Order of two Bloch levels at M in a tetragonal lattice with space group P4/mnc

A particle in the infinite continuum has H = −∇² + V, with

V = 1.5 C₁ + 0.8 C₂
C₁ = cos x cos z + cos y cos z
C₂ = sin 2x sin y cos 2z − sin x sin 2y cos 2z

The coordinates are the phases bᵢ·r of the cell's reciprocal basis, so ∇² = ∂x² + ∂y² + 0.25∂z², with energies in units of ħ²b₁²/2m. Reciprocal vectors G = (h, j, l) have integer entries, and |G|² = h² + j² + 0.25l².

At Bloch vector k = (1/2, 1/2, 0), sector A is even under (x, y, z) → (−y + π, −x + π, z + π) and (y + π, x + π, z + π), and odd under (x, y, −z). Sector B is even under (x, y, −z) and (−y, x, −z). Bound their lowest levels, E_A and E_B, and Δ = E_B − E_A.

Bounds are rounded outwards (lower ones down, upper ones up), and each term in a sum's upper bound is rounded up. Percentages and bounds on Δ come from the printed numbers.

Term by term V ≥ −(1.5×2 + 0.8×2) = −4.6, and subdividing the cell proves V ≥ v = −3.01.

Sector A has symmetrized waves of kinetic energy 0.75, 1.5, 2.75, …, of which nine are needed.

function | kinetic energy t | mean square
f₁ = cos(x/2 + y/2) sin z | 0.75 | 1/4
f₂ = cos(x/2 − y/2) sin 2z | 1.5 | 1/4
f₃ = cos(3x/2 + y/2) sin z − cos(x/2 + 3y/2) sin z | 2.75 | 1/2
f₄ = cos(3x/2 + y/2) sin 2z + cos(x/2 + 3y/2) sin 2z | 3.5 | 1/2
f₅ = cos(3x/2 + y/2) sin 3z − cos(x/2 + 3y/2) sin 3z | 4.75 | 1/2
f₆ = cos(5x/2 − y/2) sin z − cos(x/2 − 5y/2) sin z | 6.75 | 1/2
f₇ = cos(5x/2 + 3y/2) sin z − cos(3x/2 + 5y/2) sin z | 8.75 | 1/2
f₈ = cos(5x/2 − y/2) sin 3z − cos(x/2 − 5y/2) sin 3z | 8.75 | 1/2
f₉ = cos(5x/2 + 3y/2) sin 3z − cos(3x/2 + 5y/2) sin 3z | 10.75 | 1/2

C₁f₁ = (1/2) f₂ + (1/4) f₄
C₂f₁ = (1/8) f₃ − (1/8) f₅ − (1/8) f₆ + (1/8) f₇ + (1/8) f₈ − (1/8) f₉
Vf₁ = 0.75 f₂ + 0.1 f₃ + 0.375 f₄ − 0.1 f₅ − 0.1 f₆ + 0.1 f₇ + 0.1 f₈ − 0.1 f₉

So f₁ has energy θ = 0.75, and squared couplings (after normalization) w₂ = 0.75² = 0.5625, w₃ = 0.1²×2 = 0.02, w₄ = 0.375²×2 = 0.28125, w₅ = 0.1²×2 = 0.02, w₆ = 0.1²×2 = 0.02, w₇ = 0.1²×2 = 0.02, w₈ = 0.1²×2 = 0.02 and w₉ = 0.1²×2 = 0.02. W = V − v is nonnegative with mean 3.01 in f₁, so Cauchy–Schwarz gives W ≥ |Wf₁⟩⟨Wf₁|/⟨f₁, Wf₁⟩ (Aronszajn). This rank-one term lifts the lowest level of −∇² + v from −2.26 to at least E, for any E between that and the next level, −1.51, at which Σ w/(t + v − E) ≤ 3.01²/(E + 2.26) − 3.01. At E = −1.57 the left side is 0.5625/0.06 + 0.02/1.31 + 0.28125/2.06 + 0.02/3.31 + 0.02/5.31 + 0.04/7.31 + 0.02/9.31 ≤ 9.375 + 0.016 + 0.137 + 0.007 + 0.004 + 0.006 + 0.003 = 9.548 and the right is at least 10.12, so E_A ≥ −1.57. V averages 0 in f₂, so f₁ + u f₂ has energy (0.75 + 1.5 u + 1.5 u²)/(1 + u²), and u = −0.62 gives E_A ≤ 0.29.

Sector B starts at t = 0.5, 0.75, 1.5, …, of which ten are needed.

function | t | mean square
g₁ = cos(x/2) cos(y/2) | 0.5 | 1/4
g₂ = cos(x/2) cos(y/2) cos z | 0.75 | 1/8
g₃ = cos(3x/2 + y/2) cos z + cos(x/2 − 3y/2) cos z | 2.75 | 1/2
g₄ = cos(3x/2 − y/2) cos z + cos(x/2 + 3y/2) cos z | 2.75 | 1/2
g₅ = cos(3x/2 + y/2) cos 2z + cos(x/2 − 3y/2) cos 2z | 3.5 | 1/2
g₆ = cos(3x/2 − y/2) cos 2z + cos(x/2 + 3y/2) cos 2z | 3.5 | 1/2
g₇ = cos(5x/2 + y/2) cos 2z + cos(x/2 − 5y/2) cos 2z | 7.5 | 1/2
g₈ = cos(5x/2 − y/2) cos 2z + cos(x/2 + 5y/2) cos 2z | 7.5 | 1/2
g₉ = cos(5x/2 + 3y/2) cos 2z + cos(3x/2 − 5y/2) cos 2z | 9.5 | 1/2
g₁₀ = cos(5x/2 − 3y/2) cos 2z + cos(3x/2 + 5y/2) cos 2z | 9.5 | 1/2

C₁g₁ = g₂ + (1/4) g₃ + (1/4) g₄
C₂g₁ = −(1/8) g₅ + (1/8) g₆ − (1/8) g₇ + (1/8) g₈ − (1/8) g₉ + (1/8) g₁₀
Vg₁ = 1.5 g₂ + 0.375 g₃ + 0.375 g₄ − 0.1 g₅ + 0.1 g₆ − 0.1 g₇ + 0.1 g₈ − 0.1 g₉ + 0.1 g₁₀

Here θ = 0.5, and w₂ = 1.5²/2 = 1.125, w₃ = 0.375²×2 = 0.28125, w₄ = 0.375²×2 = 0.28125, w₅ = 0.1²×2 = 0.02, w₆ = 0.1²×2 = 0.02, w₇ = 0.1²×2 = 0.02, w₈ = 0.1²×2 = 0.02, w₉ = 0.1²×2 = 0.02 and w₁₀ = 0.1²×2 = 0.02. Now W has mean 3.01, and E = −2.29 lies between −2.51 and −2.26. The sum is 1.125/0.03 + 0.5625/2.03 + 0.04/2.78 + 0.04/6.78 + 0.04/8.78 ≤ 37.500 + 0.278 + 0.015 + 0.006 + 0.005 = 37.804, against 3.01²/0.22 − 3.01 ≥ 38.172, so E_B ≥ −2.29. V averages 0 in g₂, so g₁ + u g₂ has energy (0.5 + 1.5 u + 0.375 u²)/(1 + 0.5 u²), and u = −1.3 gives E_B ≤ −0.44.

So far −2.58 ≤ Δ ≤ 1.13, which leaves the order open. Now let P project on a sector's n functions of least kinetic energy, listed above or not. Ritz's upper bound ignores the rest. Schur's lower bound keeps the couplings to them, but lowers V to −3.01 among them. Aronszajn's lowers W = V + 3.01 ≥ 0 to WP(PWP)⁻¹PW, and also bounds the second level, which Temple's inequality needs.

sector | n | Ritz (upper) | Schur | Aronszajn | Temple | (upper − best lower)/splitting | time
A | 1 | 0.75 | −1.75 | −1.57 | no bound | 248% | 4 ms
A | 5 | 0.19 | −0.33 | −0.22 | −1.51 | 44% | 4 ms
A | 11 | 0.048 | 0.021 | 0.024 | −0.033 | 2.6% | 5 ms
A | 27 | 0.0344 | 0.0316 | 0.0317 | 0.0179 | 0.29% | 8 ms
A | 62 | 0.032377 | 0.032287 | 0.032288 | 0.031386 | 0.0095% | 16 ms
A | 139 | 0.03230081 | 0.03230039 | 0.03230039 | 0.03229253 | 4.5×10⁻⁵% | 53 ms
B | 1 | 0.50 | −2.65 | −2.29 | no bound | 298% | 4 ms
B | 3 | −0.57 | −1.41 | −1.20 | −24.69 | 67% | 4 ms
B | 8 | −0.81 | −1.03 | −0.98 | −1.14 | 18% | 5 ms
B | 20 | −0.892 | −0.910 | −0.908 | −0.949 | 1.7% | 7 ms
B | 45 | −0.90333 | −0.90393 | −0.90392 | −0.90753 | 0.063% | 12 ms
B | 102 | −0.9038166 | −0.9038259 | −0.9038257 | −0.9039292 | 0.00097% | 32 ms

Hence −0.93612651 ≤ Δ ≤ −0.93611699, and B is lower. Among all the levels at this k (uncertified), E_A is shared by bands 3 and 4 and E_B is shared by bands 1 and 2.

First-order perturbation theory gives Δ = −0.25. Second order gives 0.75 − 0.5625/0.75 − 0.02/2 − 0.28125/2.75 − 0.02/4 − 0.02/6 − 0.04/8 − 0.02/10 ≈ −0.128 for A, which is provably too low, by about 17% of |Δ|. For B it gives 0.5 − 1.125/0.25 − 0.5625/2.25 − 0.04/3 − 0.04/7 − 0.04/9 ≈ −4.273, which is provably too low, by about 360% of |Δ|.

Against E_B ≈ −0.9038, at n = 8 the Ritz value, −0.8183, is 0.0855 too high and the Schur bound, −1.0235, is 0.1197 too low. The omitted part of the state has mean kinetic energy 4.1 and mean potential −0.8 (uncertified), where the bound assumes −3.01. Giving every omitted function the least of their kinetic energies, 3.5, makes the Schur bound −1.0926, which multiplies its error by 1.6. Using the floor −4.6 instead makes the Schur bound −1.5626, which multiplies its error by 5.5.